OH⁸⁺ at a bond length of 5, lowest δ state: bounding the mean square distance from the axis from both sides by a moment bootstrap

An electron moves around two fixed nuclei on the z axis: A, of charge 8, at z = −2.5, and B, of charge 1, at z = 2.5. Its distances are a from A and b from B. E is the lowest level with angular momentum 2 about the z axis. In atomic units, without the constant Coulomb energy between A and B,
  H = −∇²/2 + V, with V = −8/a − 1/b.
Take it as known from a trial state that E ≤ −3.75138. The trial state's other means are not bounds, however. The task is to bound the mean square distance from the axis in the exact state, without a basis set.

Use the prolate spheroidal coordinates λ = (a + b)/5 and μ = (a − b)/5, and let p = λ² − μ², so that λ ≥ 1, −1 ≤ μ ≤ 1 and V = 14μ/(5p) − 18λ/(5p). The lowest state is unique and has no nodes beyond those that its symmetry forces, so it is χ times a function of λ and μ, where χ = (x + iy)². As ∇²χ = 0, ∇²(χf) = χΔf, where Δf = ∇²f + 2∇χ·∇f/χ. Then
  |∇λ|² = 4(λ² − 1)/(25p), |∇μ|² = 4(1 − μ²)/(25p), ∇λ·∇μ = 0, Δλ = 24λ/(25p), Δμ = −24μ/(25p).
The quantity to bound is the mean of O = −25/4 + 25λ²/4 + 25μ²/4 − 25λ²μ²/4. In the trial state, which comes from a large variational calculation, this mean is about 1.68 (computed).

Let ψ be the lowest state, ⟨X⟩ the mean of X with weight |ψ|², and g = ∇ ln(ψ/χ). For any function f, ⟨f(H − E)⟩ = 0, which after integrating by parts reads
  ⟨f|g|²/2 + f(V − E) − Δf/4⟩ = 0.
For any vector field Y, integrating by parts gives
  ⟨Y·g + div Y/2⟩ = 0,
where div includes the weight |χ|², so that div(h∇v) = ∇h·∇v + hΔv. Here Y and ∇f must stay bounded near the charges, have no jumps, and grow at most like a power, so that no boundary term is left. The bootstrap keeps a few of these identities, forgets that they come from a wave function, and allows any probability distribution of the configuration and of g that satisfies them. The bound is the most extreme mean of any allowed distribution. An identity that this distribution already satisfies can't improve it alone. One that it violates may not either, if other distributions tie with it. To prove a bound, add the identities with multipliers, so that f and Y become sums. Completing the square in g gives
  ⟨f(V − E) − Δf/4 + div Y/2 − |Y|²/(2f)⟩ ≤ 0, provided that f ≥ 0.
As f ≥ 0, this stays true with E raised to −3.75138. Call the function in these brackets U. Then if O + U ≥ C everywhere, ⟨O⟩ ≥ C, and if O − U ≤ C everywhere, ⟨O⟩ ≤ C. “Proved” means that this was verified rigorously for all configurations by Bernstein subdivision. Proved bounds are rounded outwards. Limits are for ε → 0⁺, and a vanishing probability can still add to a mean that is large there. The distributions are rounded, so they meet even the kept identities only to within about 3% of their terms.

Each round scans a list of 26 simple identities for single additions, taking each f with its matching Y. It also looks for groups, by adding all the identities up to some degree and, if they gain, dropping the least useful in turn. It sets aside additions that gain too little, are numerically doubtful, or would bring more than 6 new identities or 14 in all. Of the rest it keeps the one with the largest estimate of ln(old gap/new gap)/(n + 1), even if another has a better bound. Here n is the number of identities added, and the gap is to the trial state's mean of O. Any other additions shown are picked afterwards, and only if their bounds are worse and don't nearly tie. The tests on the distributions also come afterwards, and play no part in the choice.

First the lower bound. Start with (1) and (2):
  (1) f = 1: ⟨|g|²⟩/2 + 14⟨μ/p⟩/5 − 18⟨λ/p⟩/5 − E = 0.
  (2) Y = ∇λ: ⟨∇λ·g⟩ + 12⟨λ/p⟩/25 = 0.
These alone give nothing beyond the range of O itself (computed).

Round 1. Some of the candidate identities:
  (3) Y = ∇μ: ⟨∇μ·g⟩ − 12⟨μ/p⟩/25 = 0.
  (4) f = μ: ⟨μ|g|²⟩/2 + 6⟨μ/p⟩/25 − 18⟨λμ/p⟩/5 + 14⟨μ²/p⟩/5 − E⟨μ⟩ = 0.
  (5) Y = μ∇λ: ⟨μ∇λ·g⟩ + 12⟨λμ/p⟩/25 = 0.
  (6) Y = μ∇μ: ⟨μ∇μ·g⟩ + 2⟨1/p⟩/25 − 14⟨μ²/p⟩/25 = 0.
  (7) Y = λ∇μ: ⟨λ∇μ·g⟩ − 12⟨λμ/p⟩/25 = 0.
Adding identities to those kept so far would give (computed):
  (3), (4), (5), (6) and (7): ⟨O⟩ ≥ 1.08
  (4) and (5): no gain (meaning under about 1% of what is left to gain)
  (3): no gain
Keep (3), (4), (5), (6) and (7). Leaving one of them out would give, for example (computed):
  (3), (4), (5) and (6) alone: ⟨O⟩ ≥ 0.59
  (3), (4), (5) and (7) alone: ⟨O⟩ ≥ 0.35
With f = 16.68 − 14.3μ and Y = (111 − 100μ)∇λ + (76 + 20λ − 100μ)∇μ, ⟨O⟩ ≥ 1.05 is proved.
The allowed distribution with the smallest ⟨O⟩ is about this one (computed), which no wave function has:
  probability 0.926 at λ = 1.23, μ = −0.8 (1.1 from A), with g = −6.79∇λ − 6.42∇μ
  probability 0.036 at λ = 1.56, μ = 1 (on the axis, 1.4 from B), with g = −4.62∇λ − 3.03∇μ
  probability 0.032 at λ = 3, μ = −1 (on the axis, 5.0 from A), with g = −6.81∇λ − 7.62∇μ
  probability 0.006 at λ = 1.2, μ = 0.9 (0.75 from B), with g = −5.51∇λ − 2.62∇μ

Round 2. Some of the candidate identities, tested on this distribution with E = −3.75138:
  (8) f = λ²: ⟨λ²|g|²⟩/2 + 2⟨1/p⟩/25 − 14⟨λ²/p⟩/25 − 18⟨λ³/p⟩/5 + 14⟨λ²μ/p⟩/5 − E⟨λ²⟩ = 0.
    Here the left side is 6.18 + 0.09 − 0.96 − 7.90 − 3.49 + 6.70 ≈ 0.62.
  (9) Y = λ²∇λ: ⟨λ²∇λ·g⟩ + 16⟨λ³/p⟩/25 − 4⟨λ/p⟩/25 = 0.
    Here the left side is −1.28 + 1.40 − 0.22 ≈ −0.10.
  (10) Y = λμ²∇μ: ⟨λμ²∇μ·g⟩ + 4⟨λμ/p⟩/25 − 16⟨λμ³/p⟩/25 = 0.
    Here the left side is −0.310 − 0.161 + 0.405 ≈ −0.066.
  (11) f = λ: ⟨λ|g|²⟩/2 − 6⟨λ/p⟩/25 − 18⟨λ²/p⟩/5 + 14⟨λμ/p⟩/5 − E⟨λ⟩ = 0.
    Here the left side is 4.48 − 0.33 − 6.18 − 2.82 + 4.87 ≈ 0.02.
  (12) Y = λ∇λ: ⟨λ∇λ·g⟩ + 14⟨λ²/p⟩/25 − 2⟨1/p⟩/25 = 0.
    Here the left side is −0.878 + 0.961 − 0.088 ≈ −0.005.
Adding identities to those kept so far would give (computed):
  (8) and (9): no gain
  (10): ⟨O⟩ ≥ 1.24
  (11) and (12): ⟨O⟩ ≥ 1.09
Keep (10). With f = 17.92 − 12.3μ and Y = (119.8 − 86μ)∇λ + (80 + 25λ − 90μ − 4λμ²)∇μ, ⟨O⟩ ≥ 1.23 is proved.
The allowed distribution with the smallest ⟨O⟩ is about this one (computed), which no wave function has:
  probability 0.786 at λ = 1.228, μ = −0.72 (1.3 from A), with g = −6.79∇λ − 6.46∇μ
  probability 0.18 at λ = 1.27, μ = −0.961 (0.77 from A), with g = −6.81∇λ − 6.51∇μ
  probability 0.026 at λ = 21, μ = −1 (on the axis, 50 from A), with g = −6.81∇λ − 20.2∇μ
  probability 0.008 at λ = 1.7, μ = 1 (on the axis, 1.8 from B), with g = −6.01∇λ − 4.57∇μ
  probability 0.072ε at λ = 1, μ = ε − 1 (at A), with g = −6.81∇λ − 6.32∇μ

Round 3. Some of the candidate identities, tested on this distribution with E = −3.75138:
  (11) as above.
    Here the left side is 6.30 − 0.32 − 6.10 − 2.94 + 6.58 ≈ 3.52.
  (13) Y = λ²∇μ: ⟨λ²∇μ·g⟩ − 12⟨λ²μ/p⟩/25 = 0.
    Here the left side is −0.630 + 0.632 ≈ 0.002.
  (14) f = μ²: ⟨μ²|g|²⟩/2 − 2⟨1/p⟩/25 + 14⟨μ²/p⟩/25 − 18⟨λμ²/p⟩/5 + 14⟨μ³/p⟩/5 − E⟨μ²⟩ = 0.
    Here the left side is 2.16 − 0.09 + 0.39 − 3.08 − 1.57 + 2.28 ≈ 0.09.
  (15) Y = μ²∇λ: ⟨μ²∇λ·g⟩ + 12⟨λμ²/p⟩/25 = 0.
    Here the left side is −0.424 + 0.411 ≈ −0.013.
  (8) as above.
    Here the left side is 47.8 + 0.09 − 0.9 − 9.4 − 3.7 + 48.6 ≈ 82.5.
  (12) as above.
    Here the left side is −1.37 + 0.95 − 0.09 ≈ −0.51.
  (9) as above.
    Here the left side is −13.5 + 1.7 − 0.2 ≈ −12.0.
  (16) Y = μ²∇μ: ⟨μ²∇μ·g⟩ + 4⟨μ/p⟩/25 − 16⟨μ³/p⟩/25 = 0.
    Here the left side is −0.224 − 0.137 + 0.358 ≈ −0.003.
Adding identities to those kept so far would give (computed):
  (14) and (15): ⟨O⟩ ≥ 1.30
  (8), (11) and (13): ⟨O⟩ ≥ 1.52
  (11) and (12): ⟨O⟩ ≥ 1.25
  (8) and (9): ⟨O⟩ ≥ 1.25
  (16): no gain
Keep (8), (11) and (13). Leaving one of them out would give, for example (computed):
  (11) and (13) alone: ⟨O⟩ ≥ 1.30
  (8) and (11) alone: ⟨O⟩ ≥ 1.25
With f = 27.521 − 2.1λ − 10.5μ + 0.4λ² and Y = (165.15 − 81μ)∇λ + (180 − 68.7λ − 90μ + 40λ² − 9λμ²)∇μ, ⟨O⟩ ≥ 1.511 is proved.
The allowed distribution with the smallest ⟨O⟩ is about this one (computed), which no wave function has:
  probability 0.813 at λ = 1.307, μ = −0.76 (1.4 from A), with g = −6.78∇λ − 6.58∇μ
  probability 0.094 at λ = 1, μ = −0.66 (between A and B, 0.85 from A), with g = −6.67∇λ − 6.31∇μ
  probability 0.05 at λ = 1.12, μ = −1 (on the axis, 0.30 from A), with g = −6.81∇λ − 6.45∇μ
  probability 0.04 at λ = 1.7, μ = −1 (on the axis, 1.8 from A), with g = −6.91∇λ − 7.12∇μ
  probability 0.003 at λ = 3, μ = 1 (on the axis, 5.0 from B), with g = −5.88∇λ − 15.1∇μ
  probability 0.0042ε at λ = 1 + ε, μ = 1 (at B), with g = −5.49∇λ − 3.41∇μ

Round 4. Some of the candidate identities, tested on this distribution with E = −3.75138:
  (17) f = μ³: ⟨μ³|g|²⟩/2 − 6⟨μ/p⟩/25 + 24⟨μ³/p⟩/25 − 18⟨λμ³/p⟩/5 + 14⟨μ⁴/p⟩/5 − E⟨μ³⟩ = 0.
    Here the left side is −1.70 + 0.21 − 0.56 + 2.57 + 1.38 − 1.77 ≈ 0.13.
  (18) Y = μ³∇λ: ⟨μ³∇λ·g⟩ + 12⟨λμ³/p⟩/25 = 0.
    Here the left side is 0.338 − 0.342 ≈ −0.004.
  (15) as above.
    Here the left side is −0.421 + 0.420 ≈ −0.001.
  (19) Y = λμ∇λ: ⟨λμ∇λ·g⟩ + 14⟨λ²μ/p⟩/25 − 2⟨μ/p⟩/25 = 0.
    Here the left side is 0.676 − 0.754 + 0.070 ≈ −0.008.
  (12) as above.
    Here the left side is −0.867 + 0.957 − 0.088 ≈ 0.002.
Adding identities to those kept so far would give (computed):
  (17) and (18): ⟨O⟩ ≥ 1.613
  (15): ⟨O⟩ ≥ 1.532
  (19): ⟨O⟩ ≥ 1.534
  (12): ⟨O⟩ ≥ 1.524
Keep (17) and (18). Leaving one of them out would give, for example (computed):
  (18) alone: ⟨O⟩ ≥ 1.521
  (17) alone: ⟨O⟩ ≥ 1.570
With f = 87.104 − 3.06λ − 13.18μ + 0.5λ² + 2.7μ³ and Y = (555.92 − 115.8μ + 40μ³)∇λ + (557 − 61λ − 140μ + 33λ² − 36.5λμ²)∇μ, ⟨O⟩ ≥ 1.61 is proved.

Now the upper bound. Start with (1) and (2).
No bound is found with these alone, so the search first adds (20) and (21):
  (20) f = λ³: ⟨λ³|g|²⟩/2 + 6⟨λ/p⟩/25 − 24⟨λ³/p⟩/25 − 18⟨λ⁴/p⟩/5 + 14⟨λ³μ/p⟩/5 − E⟨λ³⟩ = 0.
  (21) Y = λ³∇λ: ⟨λ³∇λ·g⟩ + 18⟨λ⁴/p⟩/25 − 6⟨λ²/p⟩/25 = 0.
With f = 0.88λ³ − 0.88 and Y = (3λ³ − 0.1)∇λ, ⟨O⟩ ≤ 6.3 is proved.

Round 1. Adding identities to those kept so far would give (computed):
  (6): ⟨O⟩ ≤ 2.8
  (5): no gain
  (6) and (7): ⟨O⟩ ≤ 2.0
  (7): ⟨O⟩ ≤ 4.4
Keep (6) and (7). With f = 4.86 + 1.98λ³ and Y = (35.2 + 12.8λ³)∇λ + (40λ − 6.8μ)∇μ, ⟨O⟩ ≤ 1.99 is proved.
The allowed distribution with the largest ⟨O⟩ is about this one (computed), which no wave function has:
  probability 0.926 at λ = 1.231, μ = −0.79 (1.1 from A), with g = −6.91∇λ − 6.38∇μ
  probability 0.035 at λ = 1.38, μ = −1 (on the axis, 0.95 from A), with g = −6.84∇λ − 6.16∇μ
  probability 0.034 at λ = 2.3, μ = −0.2 (5.3 from A), with g = −6.6∇λ − 3.22∇μ
  probability 0.005 at λ = 1.08, μ = 1 (on the axis, 0.20 from B), with g = −6.98∇λ − 4.95∇μ

Round 2. Some of the candidate identities, tested on this distribution with E = −3.75138:
  (5) as above.
    Here the left side is 0.506 − 0.496 ≈ 0.010.
  (22) Y = λμ∇μ: ⟨λμ∇μ·g⟩ + 2⟨λ/p⟩/25 − 14⟨λμ²/p⟩/25 = 0.
    Here the left side is 0.389 + 0.110 − 0.495 ≈ 0.004.
  (23) Y = λμ²∇λ: ⟨λμ²∇λ·g⟩ + 14⟨λ²μ²/p⟩/25 − 2⟨μ²/p⟩/25 = 0.
    Here the left side is −0.516 + 0.612 − 0.057 ≈ 0.039.
  (11) as above.
    Here the left side is 4.52 − 0.33 − 6.18 − 2.90 + 4.77 ≈ −0.12.
  (12) as above.
    Here the left side is −0.855 + 0.962 − 0.089 ≈ 0.018.
Adding identities to those kept so far would give (computed):
  (5): ⟨O⟩ ≤ 1.968
  (22): no gain
  (23): ⟨O⟩ ≤ 1.912
  (11) and (12): ⟨O⟩ ≤ 1.929
  (12): ⟨O⟩ ≤ 1.931
Keep (23). With f = 4.76 + 1.774λ³ and Y = (33 + 11.16λ³ + 2λμ²)∇λ + (38λ − 6μ)∇μ, ⟨O⟩ ≤ 1.92 is proved.
One more round was tried, but did not end in a better proved bound.

Together, 1.61 ≤ ⟨O⟩ ≤ 1.92.